Consistent marginals for the spin-1 Ising–Heisenberg dimerized J₁–J₂ chain with a field along z

Each cell n ∈ ℤ has spins aₙ and bₙ of length 1 (ħ = 1), and

H = Σₙ [aₙ·bₙ + 2 bₙ·aₙ₊₁ + 1.5 (aᶻₙaᶻₙ₊₁ + bᶻₙbᶻₙ₊₁) − aᶻₙ − bᶻₙ].

Bound the ground-state energy per cell, e, by requiring a cluster's density matrix to look translation invariant.

Gaps and percentages come from the printed, rounded numbers, unless stated otherwise.

On the consecutive sites a₁, b₁, a₂, b₂, a₃ (written a₁…a₃), sharing each term equally among its copies gives

K = (1/2) (a₁·b₁ + a₂·b₂) + b₁·a₂ + b₂·a₃ + (3/4) (aᶻ₁aᶻ₂ + aᶻ₂aᶻ₃) + (3/2) bᶻ₁bᶻ₂ − (1/3) (aᶻ₁ + aᶻ₂ + aᶻ₃) − (1/2) (bᶻ₁ + bᶻ₂),

whose translates add up to H. The lowest sectors of K begin at −4.507 for total Sᶻ = −1 (45 states), −4.965 for 0 (51) and −5.1804 for 1 (45). So e ≥ −5.181 (bounds are verified and rounded outwards). Averaged over translations, the true state has the same reduced density matrix (marginal) on a₁b₁a₂ and a₂b₂a₃, and minimizing ⟨K⟩ under that condition raises the bound to −4.804. To see what matters, each row below requires one more operator to have the same mean on all its copies in the cluster. Each was picked for its gain and simplicity, from up to 13 tried at that step.

operator | copies' means in the previous optimal density matrix | e ≥ | part of the full gain so far | lost if only this row is dropped (from unrounded values)
aᶻₙ | 0.94, −0.51, 0.50 | −4.995 | 49% | 69%
aₙ·bₙ | −0.83, 0.01 | −4.874 | 81% | 2%
bₙ·aₙ₊₁ | −1.59, −1.71 | −4.860 | 85% | 8%
(aᶻₙ)² | 0.86, 0.75, 0.79 | −4.850 | 88% | 4%
aᶻₙbᶻₙ | 0.423, 0.463 | −4.846 | 89% | 6%
aˣₙaˣₙ₊₁ + aʸₙaʸₙ₊₁ | 0.51, 0.39 | −4.832 | 93% | 5%
aˣₙbˣₙ(aᶻₙ₊₁)² + aʸₙbʸₙ(aᶻₙ₊₁)² | −0.174, −0.148 | −4.828 | 94% | 1%

The multipliers of these conditions add terms that cancel between translates. Rounded, they give the certificate

K′ = 1.05 a₁·b₁ − 0.05 a₂·b₂ + 1.4 b₁·a₂ + 0.6 b₂·a₃ + 0.75 aᶻ₁aᶻ₂ + 0.75 aᶻ₂aᶻ₃ + 1.5 bᶻ₁bᶻ₂ − 0.5 aᶻ₂ − 0.5 aᶻ₃ − 0.5 bᶻ₁ − 0.5 bᶻ₂ + 0.2 (aᶻ₁)² − 0.45 (aᶻ₂)² + 0.25 (aᶻ₃)² − 1.1 aᶻ₁bᶻ₁ + 1.1 aᶻ₂bᶻ₂ + 0.3 (aˣ₁aˣ₂ + aʸ₁aʸ₂) − 0.3 (aˣ₂aˣ₃ + aʸ₂aʸ₃) − 0.3 [aˣ₁bˣ₁(aᶻ₂)² + aʸ₁bʸ₁(aᶻ₂)²] + 0.3 [aˣ₂bˣ₂(aᶻ₃)² + aʸ₂bʸ₂(aᶻ₃)²].

The lowest sectors of K′ begin at −4.814 for total Sᶻ = −1, −4.829 for 0 and −4.8381 for 1. So e ≥ −4.839. The last row's −4.828 uses the multipliers before rounding, and the full −4.804 uses all the conditions, in separate certificates.

Matrix-product states of bond dimension χ give e ≤ −4.636 (χ = 2), −4.731 (χ = 4) and −4.733 (χ = 8 to 32). The best product state found has −4.000, so the correlation energy is about 0.733. The table's three lower bounds impose no condition, equal means for the terms of H, and equal marginals. The gap from the third to −4.733 is given relative to the correlation energy.

best cluster tried of each length | states | no condition | terms of H | marginals | gap | time
b₁…a₃ | 81 | −4.999 | −4.999 | −4.994 | 36% | 0.1 s
a₁…a₃ | 243 | −5.181 | −4.860 | −4.804 | 9.7% | 0.3 s
a₁…b₃ | 729 | −5.500 | −4.809 | −4.784 | 7.0% | 2 s

Hence −4.784 ≤ e ≤ −4.733. The lower bound comes from the marginals on a₁…b₃, by a separate certificate that is not printed. On a₁…b₃, operators outside H close 33% of the gap left at −4.809.

uncertified mean (a selection) | optimum on 5 spins | on 6 | trial state
aₙ·bₙ | 0.314 | 0.439 | 0.554
bₙ·aₙ₊₁ | −1.667 | −1.668 | −1.612
aᶻₙaᶻₙ₊₁ | −0.596 | −0.628 | −0.688
bᶻₙbᶻₙ₊₁ | −0.587 | −0.628 | −0.688
aᶻₙ | 0.005 | 0.001 | 0.000
bᶻₙ | 0.005 | 0.001 | 0.000
(aᶻₙ)² | 0.803 | 0.820 | 0.851
aᶻₙbᶻₙ | 0.568 | 0.616 | 0.681

The optimum has entropy 1.55 bits on a₁…a₃ but 1.93 on a₁b₁a₂, a drop that no translation-invariant state can have. On a₁…b₃ the drop is 0.92 bits.

With coefficient g on O = aᶻₙ + bᶻₙ, equal marginals within a₁…b₃ and freshly optimized trial states with χ ≤ 16 give:

g | e ≥ | e ≤ | product state | gap | ⟨O⟩ at the optimum | in the trial state
−0.25 | −4.783 | −4.733 | −4.000 | 6.8% | 0.0002 | 0.000
−0.5 | −4.783 | −4.733 | −4.000 | 6.8% | 0.001 | 0.000
−1 | −4.784 | −4.733 | −4.000 | 7.0% | 0.002 | 0.000
−1.5 | −4.785 | −4.733 | −4.000 | 7.1% | 0.006 | 0.000
−2 | −4.866 | −4.782 | −4.000 | 11% | 0.341 | 0.283